Both bounds from the moments of r₁₂: masses 3 and 1 with the repulsion 1/(4r)

In the 3D continuum, two particles around a fixed centre have, in scaled units,
H = p₁²/6 + p₂²/2 − 1/r₁ − 1/r₂ + V, with V = 1/(4r₁₂).
Bound the lowest energy E.

Final and intermediate bounds are rounded outwards (lower ones down, upper ones up), with their terms rounded in the safe direction and Δ down. Gaps come from the printed bounds.

1. The bare state. Without V the ground state is φ = exp(−3r₁ − r₂), at −2, and the next level is 3/8 higher. That alone gives E ≥ −2. Convolving the two clouds gives u = r₁₂ the density −(81u/64 − 81u²/16)e^(−2u) + (81u/64 + 27u²/16)e^(−6u), so
⟨1/u⟩ = 57/64, ⟨u⟩ = 205/128, ⟨u²⟩ = 10/3, ⟨u³⟩ = 9851/1152, ⟨u⁴⟩ = 235/9, ⟨u⁵⟩ = 639755/6912.

2. Lower bounds. For any f(u), write ⟨f⟩φ as fφ plus a part orthogonal to φ. A state's overlap with the first is limited by its ⟨V⟩, and with the second by its excitation energy, through Cauchy–Schwarz. So E ≥ −2 + Δ whenever 0 < Δ < 3/8 and ⟨f⟩²/Δ ≥ ⟨f²/V⟩ + Var f/(3/8 − Δ).
f = 1 is Bazley's choice: ⟨1/V⟩ ≤ 6.4063 allows Δ = 0.1560, so E ≥ −1.844.
f = 1 − 0.18u: f² = 1 − 0.36u + 0.0324u², ⟨f⟩ ≥ 0.71171, ⟨f²/V⟩ ≤ 2.7145 and Var f ≤ 0.02490. As 0.71171²/0.1782 ≥ 2.7145 + 0.02490/(3/8 − 0.1782), E ≥ −1.8218.
f = 1 − 0.3u + 0.03u²: f² = 1 − 0.6u + 0.15u² − 0.018u³ + 0.0009u⁴, ⟨f⟩ ≥ 0.61953, ⟨f²/V⟩ ≤ 1.9902 and Var f ≤ 0.02483. As 0.61953²/0.1811 ≥ 1.9902 + 0.02483/(3/8 − 0.1811), E ≥ −1.8189.

3. Upper bounds. The trial state g(u)φ lies ⟨(2/3)g′² + Vg²⟩/⟨g²⟩ above −2.
g = 1: E ≤ −2 + 0.22266 ≤ −1.7773.
g = 1 + 0.2u: g² = 1 + 0.4u + 0.04u² and g′² = 0.04, so E ≤ −2 + (0.02667 + 0.33868)/1.7739 ≤ −1.7940.
g = 1 + 0.15u + 0.02u²: g² = 1 + 0.3u + 0.0625u² + 0.006u³ + 0.0004u⁴ and g′² = 0.0225 + 0.012u + 0.0016u², so E ≤ −2 + (0.03137 + 0.32854)/1.7505 ≤ −1.7943.

Result: −1.8189 ≤ E ≤ −1.7943. Relative to the trial energy's rise above step 1, 0.2057, the gaps are 24.2% (constant f), 13.4% (linear f) and 12.0% (quadratic f). A large basis gives −1.7979 (uncertified), 0.021 above the lower bound and 0.0036 below the upper.